Quantum Max Cut on a triangle-free graph with 11 vertices and 19 edges

On 11 qubits, hᵢⱼ = (1 − SWAPᵢⱼ)/2 projects on a singlet. Bound the top eigenvalue λ of Σ hᵢⱼ over the 19 edges 1–2, 1–5, 1–8, 2–3, 2–6, 3–4, 3–7, 4–5, 4–8, 4–11, 5–6, 5–9, 6–7, 6–10, 7–8, 7–11, 8–9, 9–10, 10–11.

Bounds are rounded outwards (lower ones down, upper ones up). Percentages come from the printed bounds, and the share of λ that the matching achieves is rounded down.

Any state's score bounds λ from below. A maximum cut, {1,3,6,8,9,11} | {2,4,5,7,10}, misses 1–8, 4–5, 8–9, and scores 16/2 as a product state. Singlets on the matching 1–8, 3–7, 4–11, 5–9, 6–10 leave 1/4 on the other edges, and score 5 + 14/4 = 8.5.

From above, a star of d edges has Σh ≤ (d+1)/2, so the positive parts of 2⟨h⟩ − 1 form a fractional matching. Its dual, yᵢ + yⱼ ≥ 1 with y = 1/2 on every vertex, gives λ ≤ (19 + 5.5)/2 = 12.25.

Squares of Hermitian operators are nonnegative, and expand by h² = h and {hᵢⱼ, hᵢₖ} = (hᵢⱼ + hᵢₖ − hⱼₖ)/2. Images are under the 4 symmetries generated by (1 3)(4 8)(5 7)(9 11) and (1 9)(2 10)(3 11).
  (2 − (h₁,₂ + h₁,₅ + h₁,₈))² = 4 − 2(h₁,₂ + h₁,₅ + h₁,₈) − 0.5(h₂,₅ + h₂,₈ + h₅,₈), weight 5, 4 images
  (2 − (h₁,₂ + h₂,₃ + h₂,₆))² = 4 − 2(h₁,₂ + h₂,₃ + h₂,₆) − 0.5(h₁,₃ + h₁,₆ + h₃,₆), weight 5, 2 images
  (5 − 2(h₁,₅ + h₄,₅ + h₅,₆ + h₅,₉))² = 25 − 10(h₁,₅ + h₄,₅ + h₅,₆ + h₅,₉) − 2(h₁,₄ + h₁,₆ + h₁,₉ + h₄,₆ + h₄,₉ + h₆,₉), weight 1, 2 images
  (5 − 2(h₂,₆ + h₅,₆ + h₆,₇ + h₆,₁₀))² = 25 − 10(h₂,₆ + h₅,₆ + h₆,₇ + h₆,₁₀) − 2(h₂,₅ + h₂,₇ + h₂,₁₀ + h₅,₇ + h₅,₁₀ + h₇,₁₀), weight 1
  (5 − 2(h₁,₈ + h₄,₈ + h₇,₈ + h₈,₉))² = 25 − 10(h₁,₈ + h₄,₈ + h₇,₈ + h₈,₉) − 2(h₁,₄ + h₁,₇ + h₁,₉ + h₄,₇ + h₄,₉ + h₇,₉), weight 1, 2 images
The weighted sum is ≥ 0, with constant 4×5×4 + 2×5×4 + 2×25 + 25 + 2×25 = 245. Dropping non-edges, each coefficient of −h should reach 20:
  1–2, 2–3, 9–10, 10–11: 2×5×2 = 20
  1–5, 3–7, 5–9, 7–11: 5×2 + 10 = 20
  1–8, 3–4, 4–11, 8–9: 5×2 + 10 = 20
  2–6, 6–10: 5×2 + 10 = 20
  4–5, 7–8: 2×10 = 20
  4–8: 2×10 = 20
  5–6, 6–7: 2×10 = 20
So λ ≤ 245/20 = 12.25.

Diagonalization certifies 10.8907 ≤ λ ≤ 10.8908. Measured from the lower end, the stars are 12% off and these squares 12%. At level k of a hierarchy, a semidefinite program finds the best sum of squares of degree-k polynomials in Paulis or swaps:
  Pauli level 1 (20 moments): λ ≤ 16.4663, 51% off
  swap level 1 (296 moments): λ ≤ 11.3801, 4.5% off
  Pauli level 2 (296 moments, 0.2 s): λ ≤ 11.1909, 2.8% off
  swap level 1 plus products of two edges (1453 moments, 3 s): λ ≤ 10.9052, 0.13% off

Uncertified ⟨h⟩ at swap level 1 (in brackets, the top eigenstate), for one edge of each symmetry class: 0.60 (0.61) on 1–2, 0.67 (0.64) on 1–5, 0.61 (0.45) on 1–8, 0.66 (0.64) on 2–6, 0.47 (0.53) on 4–5, 0.61 (0.77) on 4–8, 0.51 (0.49) on 5–6. The relaxation puts 17.800 on the 55 pairs within {1…11}, where a total spin ≥ 1/2 allows (11 − 1)(11 + 3)/8 = 17.5. That constraint alone gives 11.2613, closing 24% of the gap.

Total spin 11/2 scores 0. For each lower total spin S, the top eigenvalue, and its bound from swap level 1 with ⟨hS²⟩ = S(S+1)⟨h⟩ imposed:
  S = 9/2, irrep [10,1], dimension 11 − 1 = 10: x/2 ≈ 3.335, where x³ − 12x² + 42x − 43 = 0; bound 3.355
  S = 7/2, irrep [9,2], dimension 55 − 11 = 44: 6.064; bound 6.390
  S = 5/2, irrep [8,3], dimension 165 − 55 = 110: 8.242; bound 8.736
  S = 3/2, irrep [7,4], dimension 330 − 165 = 165: 9.929; bound 10.337
  S = 1/2, irrep [6,5], dimension 462 − 330 = 132: 10.891; bound 11.250
Only S = 1/2 has a bound reaching λ.

By the printed squares alone, the matching achieves 8.5/12.25 ≥ 69.3% of λ. With an integral matching the star formula would read (19 + 5)/2 = 12, which the squares miss but diagonalization confirms.